Ground-state bootstrap of two planar rotors with gear-like coupling

The angles φⱼ have period 2π, and nⱼ = −i ∂/∂φⱼ has no cut-off. H = n₁² + n₂² + V, with
  V = 2 cos 2φ₁ + 2 cos 2φ₂ − 3 cos(2φ₁ + φ₂).
Bound the ground energy E₀ on both sides.

Bounds are rounded outwards (lower ones down, upper ones up). Gaps and growth factors come from the printed numbers.

The ground state is invariant under φ₁ → φ₁ + π and (φ₁, φ₂) → (−φ₁, −φ₂). For an angle θ, write i[H, θ] = 2κm with [θ, m] = i, and V′ = i[m, V]. The stationarity of m sin tθ is the recursion 2κt⟨m cos tθ m⟩ = ⟨V′ sin tθ⟩ − ½κt³⟨cos tθ⟩. For instance, at t = 1:
  θ = 2φ₁ + φ₂: κ = 5, m = 0.4n₁ + 0.2n₂, V′ = −1.6 sin 2φ₁ − 0.8 sin 2φ₂ + 3 sin(2φ₁ + φ₂)
    ⟨m cos θ m⟩ = 0.15 − 0.08⟨cos φ₂⟩ − 0.25⟨cos(2φ₁ + φ₂)⟩ − 0.04⟨cos(2φ₁ − φ₂)⟩ + 0.08⟨cos(4φ₁ + φ₂)⟩ + 0.04⟨cos(2φ₁ + 3φ₂)⟩ − 0.15⟨cos(4φ₁ + 2φ₂)⟩
  θ = 2φ₁: κ = 4, m = 0.5n₁, V′ = −2 sin 2φ₁ + 3 sin(2φ₁ + φ₂)
    ⟨m cos θ m⟩ = (−2 + 3⟨cos φ₂⟩ − 4⟨cos 2φ₁⟩ + 2⟨cos 4φ₁⟩ − 3⟨cos(4φ₁ + φ₂)⟩)/16
  θ = 2φ₂: κ = 4, m = 0.5n₂, V′ = −2 sin 2φ₂ + 1.5 sin(2φ₁ + φ₂)
    ⟨m cos θ m⟩ = (−4 − 8⟨cos 2φ₂⟩ + 3⟨cos(2φ₁ − φ₂)⟩ + 4⟨cos 4φ₂⟩ − 3⟨cos(2φ₁ + 3φ₂)⟩)/32

For a real periodic F, H is the local energy ε = (H exp F)/exp F plus a positive form in the operators ∂ⱼ − ∂ⱼF. Take
  F = −0.22 cos 2φ₁ − 0.32 cos 2φ₂ + 0.37 cos(2φ₁ + φ₂)
  ∂₁F = 0.44 sin 2φ₁ − 0.74 sin(2φ₁ + φ₂)
  ∂₂F = 0.64 sin 2φ₂ − 0.37 sin(2φ₁ + φ₂)
  ε = −0.64385 + 0.3256 cos φ₂ + 1.12 cos 2φ₁ + 0.72 cos 2φ₂ − 1.15 cos(2φ₁ + φ₂) + 0.2368 cos(2φ₁ − φ₂) + 0.0968 cos 4φ₁ + 0.2048 cos 4φ₂ − 0.3256 cos(4φ₁ + φ₂) − 0.2368 cos(2φ₁ + 3φ₂) + 0.34225 cos(4φ₁ + 2φ₂)
A sum of squares proves ε ≥ −2.63, so E₀ ≥ −2.63.

At level L, an operator O combines products of up to L of V's exponentials, and of up to L − 1 with one nⱼ. Every state has ⟨O†O⟩ ≥ 0, and the ground state is stationary and has ⟨O†[H, O]⟩ ≥ 0 too. The least and greatest ⟨H⟩ that they allow bound E₀, by exactly checked semidefinite duals. The gap is from the lower bound to the best trial energy, relative to the energy gained from V, −E₀ ≈ 1.72.

L | operators | lower, from ⟨O†O⟩ alone | lower | upper | gap | seconds
1 | 9 | −3.06 | −2.79 | none | 0.62 | 0.05
2 | 39 | −1.780 | −1.735 | 0.04 | 0.0066 | 0.4
3 | 103 | −1.7279 | −1.7236226 | −1.16 | 4.1×10⁻⁶ | 11

Trial states give E₀ ≤ −1.45 (a product state) and E₀ ≤ −1.7236155 (all |nⱼ| ≤ 15). The bootstrap's upper bound can't pass about −1.61, the ground energy with n shifted by (0.5, 0.5), whose commutators are the same. With constraints left out at level 2:

restriction | lower | distance from the best trial energy grows by
no exponential multiplies an nⱼ | −1.809 | ×7.5
⟨O†[H, O]⟩ ≥ 0 only at level 1, stationarity kept | −1.774 | ×4.4
no product of two exponentials | −2.17 | ×39
no new operator uses 2φ₁ + φ₂ | −1.90 | ×15
no new operator uses 2φ₁ | −1.85 | ×11

The constraints bound other means too. The last two columns are uncertified.

mean of | certified at level 2, with ⟨H⟩ ≤ the trial energy | an optimum of ⟨O†O⟩ ≥ 0 at level 1 | product state
cos(2φ₁ + φ₂) | [0.466, 0.514] | 0.64 | 0.41
cos 2φ₁ | [−0.454, −0.398] | −0.66 | −0.42
cos 2φ₂ | [−0.410, −0.330] | −0.57 | −0.49
n₁² | [0.77, 0.96] | 0.81 | 0.82
n₁n₂ | [0.186, 0.243] | 0.15 | 0 within 10⁻⁴
n₂² | [0.42, 0.55] | 0.51 | 0.75

Second-order perturbation theory gives −1.900, which is provably too low. The harmonic approximation min V + ½Σω, with min V ≈ −5.765 and ω ≈ 3.72, 6.12, gives −0.845, which is provably too high.